A lower bound worked in full for H₂SiOH⁺ with Si–O at 1.9 Å, (4e, 4o)

The model geometry is planar Cs, with these bond lengths in Å: Si–O 1.58; O–H1 0.97; Si–H2 1.47; Si–H3 1.47. Angles: H2–Si–O 113°, H3–Si–O 121°, H1–O–Si 134°. Dihedral: H2–Si–O–H1 180°. From there Si–O is set to 1.9 Å, the pieces moving rigidly. H is the Coulomb Hamiltonian of 4 electrons in the 4 natural orbitals of a ¹A′ CASSCF/def2-SVP solution, with 10 inner orbitals (9 a′, 1 a″) kept full.

Orbitals (Cs labels; main atomic weights; outer means beyond the valence shells):
1 (a″): O 2pπ
2 (a′): σ(Si–O); O 2p 70%, Si 3p 18%
3 (a′): σ*(Si–O); Si 3p 37%, Si 3s 18%, O 2p 18%, non-valence 18%
4 (a″): partly outer

With E_pq = Σ_σ a†_pσ a_qσ, and leaving out the constant energy of the nuclei and inner orbitals, H = Σ h_pq E_pq + ½ Σ (pq|rs)(E_pq E_rs − δ_qr E_ps). The integrals below, rounded to whole millihartrees (mEh), define this finite model, whose lower bounds say nothing about the continuum. Those not related to them by permutation symmetry are zero.
h₁₁ = −2510, h₂₂ = −2672, h₃₃ = −1876, h₄₄ = −1584, h₁₄ = 509, h₂₃ = 506
(11|11) = 663, (22|22) = 668, (33|33) = 618, (44|44) = 471, (11|22) = 583, (11|33) = 541, (11|44) = 520, (22|33) = 620, (22|44) = 491, (33|44) = 490
(12|12) = 40, (13|13) = 25, (14|14) = 153, (23|23) = 184, (24|24) = 21, (34|34) = 43
(11|14) = −206, (11|23) = −178, (12|13) = −15, (12|24) = −4, (12|34) = 34, (13|24) = 21, (13|34) = −6, (14|22) = −147, (14|23) = 132, (14|33) = −130, (14|44) = −129, (22|23) = −162, (23|33) = −131, (23|44) = −99, (24|34) = 5

Enclose its lowest singlet energy E by a trial state and a certificate short enough to check.

Energy bounds are rounded outwards (lower ones down, upper ones up), and floors on eigenvalues and the certificate's constant are rounded down. Gaps come from the printed energies.

The determinant Φ with occupations |2200⟩ has E₀ = 2h₁₁ + 2h₂₂ + (11|11) + (22|22) + 4(11|22) − 2(12|12) = −6781. These orthogonal functions have its spin:
E₃₂E₄₁Φ, with squared norm 4 and coupling to Φ −2(13|24) + 4(14|23) = 486
E₃₂²Φ/2, with coupling to Φ (23|23) = 184, lies −2h₂₂ + 2h₃₃ − (22|22) + (33|33) − 4(11|22) + 4(11|33) + 2(12|12) − 2(13|13) = 1404 above it
E₄₁²Φ/2, with coupling to Φ (14|14) = 153
E₃₁²E₄₂²Φ/4, with coupling to Φ 0
On Φ and these, H − E₀ has the lower triangle [0; 486, 6626; 184, 460, 1404; 153, 460, 0, 1330; 0, 486, 153, 184, 2824]. The coefficients 1, −0.06, −0.11, −0.09, 0.02 give E ≤ −6781 − 65.0574/1.035 ≤ −6843.85. Full CI, which is numerically exact, gives E ≤ −6846.880, so the correlation energy E₀ − E is 65.880 mEh.

On 4 electrons, H is a sum over pairs of K = (h + h′)/3 + v, where h and h′ act on the pair's two electrons and v is their repulsion. A singlet has on average 3 singlet and 3 triplet pairs. Each costs at least K's lowest eigenvalue for its spin (the D condition). The normalized pair 11 has 2×(−2510)/3 + 663 = −1010.3, and 12 has (−2510 − 2672)/3 + 583 ± 40. Here are K's blocks, as rounded lower triangles, each with a floor on its eigenvalues that was proved by exact elimination.
Singlet 11, 14, 22, 23, 33, 44: [−1010.3; −51.4, −691.7; 40.0, −5.7, −1113.3; −21.2, 55.0, 9.4, −712.0; 25.0, −8.5, 184.0, 53.3, −632.7; 153.0, 57.5, 21.0, 7.1, 43.0, −585.0] ≥ −1182.2
Singlet 12, 13, 24, 34: [−1104.3; −24.3, −896.0; 18.7, 166.0, −906.7; 153.0, 33.7, 74.7, −620.3] ≥ −1155.2
Triplet 12, 13, 24, 34: [−1184.3; 5.7, −946.0; −26.7, −98.0, −948.7; −111.0, −45.7, 64.7, −706.3] ≥ −1209.8
Triplet 14, 23: [−997.7; 13.0, −1080.0] ≥ −1082.1
So E ≥ −3×1182.2 − 3×1209.8 = −7176.0, a gap of 500% of the correlation energy.

Holes give the Q condition. The full shell has the Fock elements F₁₁ = −2510 + 663 + 2×583 − 40 + 2×541 − 25 + 2×520 − 153 = 1223, F₂₂ = −2672 + 668 + 2×583 − 40 + 2×620 − 184 + 2×491 − 21 = 1139, F₃₃ = −1876 + 618 + 2×541 − 25 + 2×620 − 184 + 2×490 − 43 = 1792, F₄₄ = −1584 + 471 + 2×520 − 153 + 2×491 − 21 + 2×490 − 43 = 1672, F₁₄ = −370 and F₂₃ = −331, and the energy tr(h + F) = −2816. Its 4 holes have −F for h and the same repulsion, and form 3 singlet and 3 triplet pairs.
Singlet 11, 14, 22, 23, 33, 44: [−152.3; −116.9, −292.0; 40.0, −5.7, −91.3; −21.2, 55.0, −73.1, −173.0; 25.0, −8.5, 184.0, −29.2, −576.7; 153.0, −8.0, 21.0, 7.1, 43.0, −643.7] ≥ −703.8
Singlet 12, 13, 24, 34: [−164.3; −82.7, −439.0; −27.7, 166.0, −425.0; 153.0, −12.7, 16.3, −621.7] ≥ −670.6
Triplet 12, 13, 24, 34: [−244.3; −52.7, −489.0; 19.7, −98.0, −467.0; −111.0, 0.7, 6.3, −707.7] ≥ −733.6
Triplet 14, 23: [−598.0; 13.0, −541.0] ≥ −600.9
So E ≥ −2816 − 3×703.8 − 3×733.6 = −7128.2, a gap of 427%.

Subtracting squares first does better. Let γ_pq = ⟨E_pq⟩ and Γ_pq,rs = Σ_στ ⟨a†_pσ a†_qτ a_sτ a_rσ⟩ = Γ_qp,sr = Γ_rs,pq in a real state, so that ⟨H⟩ = Σ h_pq γ_pq + ½ Σ (pr|qs) Γ_pq,rs. ‖B‖² is ⟨B†B⟩ summed over any spin components, P†_pq = a†_p↑a†_q↓ + a†_q↑a†_p↓ (one term if p = q), and σ_pq = a†_p σ a_q with Pauli's matrices.
s₁ = ‖E₁₄ + 0.52E₂₃ + 0.19E₃₂ + 0.16E₄₁‖² = 0.0256γ₁₁ + 0.0361γ₂₂ + 0.2704γ₃₃ + γ₄₄ + 1.0256Γ₁₄,₄₁ + 0.3065Γ₂₃,₃₂ + 0.32Γ₁₁,₄₄ + 0.5464Γ₁₂,₄₃ + 1.1008Γ₁₃,₄₂ + 0.1976Γ₂₂,₃₃
s₂ = ‖E₂₁ + 0.87E₃₄ − 0.3E₁₃ − 0.28E₂₄‖² = γ₁₁ + 0.09γ₃₃ + 0.8353γ₄₄ − 0.56γ₁₄ + Γ₁₂,₂₁ + 0.09Γ₁₃,₃₁ + 0.0784Γ₂₄,₄₂ + 0.7569Γ₃₄,₄₃ − 0.6Γ₁₁,₂₃ − 0.56Γ₁₂,₂₄ + 1.74Γ₁₃,₂₄ + 0.168Γ₁₄,₃₂ − 0.522Γ₁₄,₃₃ − 0.4872Γ₂₄,₄₃
s₃ = ‖P†₁₁ − 0.25P†₁₄ + 0.09P†₄₄ + 0.04P†₃₃‖² = 1.1347 − 1.0625γ₁₁ − 0.0016γ₃₃ − 0.0706γ₄₄ + 0.545γ₁₄ + 0.5Γ₁₁,₁₁ + 0.0625Γ₁₄,₁₄ + 0.0625Γ₁₄,₄₁ + 0.0008Γ₃₃,₃₃ + 0.00405Γ₄₄,₄₄ − 0.5Γ₁₁,₁₄ + 0.04Γ₁₁,₃₃ + 0.09Γ₁₁,₄₄ − 0.02Γ₁₄,₃₃ − 0.045Γ₁₄,₄₄ + 0.0036Γ₃₃,₄₄
s₄ = ‖P†₂₂ + 0.71P†₁₁ + 0.15P†₃₃ + 0.13P†₄₄‖² = 1.5435 − 0.5041γ₁₁ − γ₂₂ − 0.0225γ₃₃ − 0.0169γ₄₄ + 0.25205Γ₁₁,₁₁ + 0.5Γ₂₂,₂₂ + 0.01125Γ₃₃,₃₃ + 0.00845Γ₄₄,₄₄ + 0.71Γ₁₁,₂₂ + 0.1065Γ₁₁,₃₃ + 0.0923Γ₁₁,₄₄ + 0.15Γ₂₂,₃₃ + 0.13Γ₂₂,₄₄ + 0.0195Γ₃₃,₄₄
s₅ = ‖E₂₃ + 0.22E₄₄ + 0.13E₄₁ + 0.11E₃₂‖² = 0.0169γ₁₁ + 0.0121γ₂₂ + γ₃₃ + 0.0484γ₄₄ + 0.0572γ₁₄ + 0.0169Γ₁₄,₄₁ + 1.0121Γ₂₃,₃₂ + 0.0484Γ₄₄,₄₄ + 0.26Γ₁₂,₄₃ + 0.0286Γ₁₃,₄₂ + 0.0572Γ₁₄,₄₄ + 0.22Γ₂₂,₃₃ + 0.4884Γ₂₄,₃₄
s₆ = ‖E₂₄ + 0.85E₁₃ + 0.32E₃₄ + 0.26E₂₁‖² = 0.0676γ₁₁ + 0.7225γ₃₃ + 1.1024γ₄₄ + 0.52γ₁₄ + 0.0676Γ₁₂,₂₁ + 0.7225Γ₁₃,₃₁ + Γ₂₄,₄₂ + 0.1024Γ₃₄,₄₃ + 0.442Γ₁₁,₂₃ + 0.52Γ₁₂,₂₄ + 0.1664Γ₁₃,₂₄ + 1.7Γ₁₄,₃₂ + 0.544Γ₁₄,₃₃ + 0.64Γ₂₄,₄₃
s₇ = ‖σ₂₃ + 0.48σ₁₄ − 0.13σ₃₂ − 0.09σ₄₁‖² = 0.0243γ₁₁ + 0.0507γ₂₂ + 3γ₃₃ + 0.6912γ₄₄ − 0.477Γ₁₄,₁₄ − 0.2385Γ₁₄,₄₁ − 2.0338Γ₂₃,₂₃ − 1.0169Γ₂₃,₃₂ + 0.2592Γ₁₁,₄₄ + 0.6096Γ₁₂,₃₄ + 0.3048Γ₁₂,₄₃ − 1.9668Γ₁₃,₂₄ − 0.9834Γ₁₃,₄₂ + 0.78Γ₂₂,₃₃
s₈ = ‖P†₁₃ − 0.84P†₁₂‖² = 3.4112 − 1.7056γ₁₁ − 0.7056γ₂₂ − γ₃₃ + 1.68γ₂₃ + 0.7056Γ₁₂,₁₂ + 0.7056Γ₁₂,₂₁ + Γ₁₃,₁₃ + Γ₁₃,₃₁ − 1.68Γ₁₂,₁₃ − 1.68Γ₁₂,₃₁
s₉ = ‖E₁₃ − 0.89E₂₄ + 0.22E₃₄ − 0.14E₂₁‖² = 0.0196γ₁₁ + γ₃₃ + 0.8405γ₄₄ + 0.2492γ₁₄ + 0.0196Γ₁₂,₂₁ + Γ₁₃,₃₁ + 0.7921Γ₂₄,₄₂ + 0.0484Γ₃₄,₄₃ − 0.28Γ₁₁,₂₃ + 0.2492Γ₁₂,₂₄ − 0.0616Γ₁₃,₂₄ − 1.78Γ₁₄,₃₂ + 0.44Γ₁₄,₃₃ − 0.3916Γ₂₄,₄₃

In ⟨H⟩ − 292s₁ − 84.6s₂ − 230s₃ − 52s₄ − 277s₅ − 60s₆ − 46.4s₇ − 16.8s₈ − 21s₉, these coefficients change:
constant: −1.1347×230 − 1.5435×52 − 3.4112×16.8 ≥ −398.56
γ₁₁: −2510 − 0.0256×292 − 84.6 + 1.0625×230 + 0.5041×52 − 0.0169×277 − 0.0676×60 − 0.0243×46.4 + 1.7056×16.8 − 0.0196×21 ≈ −2313.11
γ₂₂: −2672 − 0.0361×292 + 52 − 0.0121×277 − 0.0507×46.4 + 0.7056×16.8 ≈ −2624.39
γ₃₃: −1876 − 0.2704×292 − 0.09×84.6 + 0.0016×230 + 0.0225×52 − 277 − 0.7225×60 − 3×46.4 + 16.8 − 21 ≈ −2424.78
γ₄₄: −1584 − 292 − 0.8353×84.6 + 0.0706×230 + 0.0169×52 − 0.0484×277 − 1.1024×60 − 0.6912×46.4 − 0.8405×21 ≈ −2058.82
γ₁₄: 1018 + 0.56×84.6 − 0.545×230 − 0.0572×277 − 0.52×60 − 0.2492×21 ≈ 887.75
γ₂₃: 1012 − 1.68×16.8 ≈ 983.78
Γ₁₁,₁₁: 331.5 − 0.5×230 − 0.25205×52 ≈ 203.39
Γ₁₂,₁₂: 583 − 0.7056×16.8 ≈ 571.15
Γ₁₂,₂₁: 40 − 84.6 − 0.0676×60 − 0.7056×16.8 − 0.0196×21 ≈ −60.92
Γ₁₃,₁₃: 541 − 16.8 = 524.2
Γ₁₃,₃₁: 25 − 0.09×84.6 − 0.7225×60 − 16.8 − 21 ≈ −63.76
Γ₁₄,₁₄: 520 − 0.0625×230 + 0.477×46.4 ≈ 527.76
Γ₁₄,₄₁: 153 − 1.0256×292 − 0.0625×230 − 0.0169×277 + 0.2385×46.4 ≈ −154.47
Γ₂₂,₂₂: 334 − 0.5×52 = 308
Γ₂₃,₂₃: 620 + 2.0338×46.4 ≈ 714.37
Γ₂₃,₃₂: 184 − 0.3065×292 − 1.0121×277 + 1.0169×46.4 ≈ −138.67
Γ₂₄,₄₂: 21 − 0.0784×84.6 − 60 − 0.7921×21 ≈ −62.27
Γ₃₃,₃₃: 309 − 0.0008×230 − 0.01125×52 ≈ 308.23
Γ₃₄,₄₃: 43 − 0.7569×84.6 − 0.1024×60 − 0.0484×21 ≈ −28.19
Γ₄₄,₄₄: 235.5 − 0.00405×230 − 0.00845×52 − 0.0484×277 ≈ 220.72
Γ₁₁,₁₄: −412 + 0.5×230 = −297
Γ₁₁,₂₂: 40 − 0.71×52 = 3.08
Γ₁₁,₂₃: −30 + 0.6×84.6 − 0.442×60 + 0.28×21 = 0.12
Γ₁₁,₃₃: 25 − 0.04×230 − 0.1065×52 ≈ 10.26
Γ₁₁,₄₄: 153 − 0.32×292 − 0.09×230 − 0.0923×52 − 0.2592×46.4 ≈ 22.03
Γ₁₂,₁₃: −356 + 1.68×16.8 ≈ −327.78
Γ₁₂,₂₄: −8 + 0.56×84.6 − 0.52×60 − 0.2492×21 ≈ 2.94
Γ₁₂,₃₁: −30 + 1.68×16.8 ≈ −1.78
Γ₁₂,₃₄: 42 − 0.6096×46.4 ≈ 13.71
Γ₁₂,₄₃: 264 − 0.5464×292 − 0.26×277 − 0.3048×46.4 ≈ 18.29
Γ₁₃,₂₄: 68 − 1.74×84.6 − 0.1664×60 + 1.9668×46.4 + 0.0616×21 ≈ 3.37
Γ₁₃,₄₂: 264 − 1.1008×292 − 0.0286×277 + 0.9834×46.4 ≈ −19.73
Γ₁₄,₃₂: 42 − 0.168×84.6 − 1.7×60 + 1.78×21 ≈ −36.83
Γ₁₄,₃₃: −12 + 0.522×84.6 + 0.02×230 − 0.544×60 − 0.44×21 ≈ −5.12
Γ₁₄,₄₄: −258 + 0.045×230 − 0.0572×277 ≈ −263.49
Γ₂₂,₃₃: 184 − 0.1976×292 − 0.15×52 − 0.22×277 − 0.78×46.4 ≈ 21.37
Γ₂₂,₄₄: 21 − 0.13×52 = 14.24
Γ₂₄,₃₄: −198 − 0.4884×277 ≈ −333.29
Γ₂₄,₄₃: 10 + 0.4872×84.6 − 0.64×60 + 0.3916×21 ≈ 21.04
Γ₃₃,₄₄: 43 − 0.0036×230 − 0.0195×52 ≈ 41.16
Sharing each, unrounded, among its equal moments gives new integrals, and a new K.
Singlet 11, 14, 22, 23, 33, 44: [−1135.29; −0.77, −1084.02; 3.08, −5.66, −1133.59; 0.08, 15.58, 2.78, −1107.36; 10.26, −3.62, 21.37, 46.62, −1000.06; 22.03, 22.93, 14.24, 7.07, 41.16, −931.10] ≥ −1138.41
Singlet 12, 13, 24, 34: [−1135.61; −0.81, −1118.86; 2.43, −8.18, −1132.34; 16.00, 11.96, 7.84, −1032.73] ≥ −1138.42
Triplet 12, 13, 24, 34: [−1013.77; 0.96, −991.33; 0.51, 11.55, −1007.80; −2.29, −23.96, −13.20, −976.34] ≥ −1013.98
Triplet 14, 23: [−775.09; 52.42, −830.02] ≥ −861.74
So E ≥ −398.56 − 3×1138.42 − 3×1013.98 = −6855.76, a gap of 13%, and with the short trial state −6855.76 ≤ E ≤ −6843.85.

What each square buys, with the weights optimized afresh each time:
square | E ≥ with those up to it | E ≥ with all but it
s₁ | −7083 | −7035.1
s₂ | −7029.8 | −7014.4
s₃ | −6961.9 | −6982.4
s₄ | −6939.5 | −6926.0
s₅ | −6907.3 | −6921.4
s₆ | −6884.3 | −6883.3
s₇ | −6868.1 | −6883.2
s₈ | −6859.6 | −6868.1
s₉ | −6855.4 | −6859.6

A semidefinite program over all squares of aa, a†a† and a†a (DQG) certifies −6848.375 (a gap of 2.3%, in 0.02 s). Adding T1 and T2′, the sums of two squares of cubic operators whose three-electron terms cancel, gives −6847.180 (a gap of 0.46%, in 0.04 s).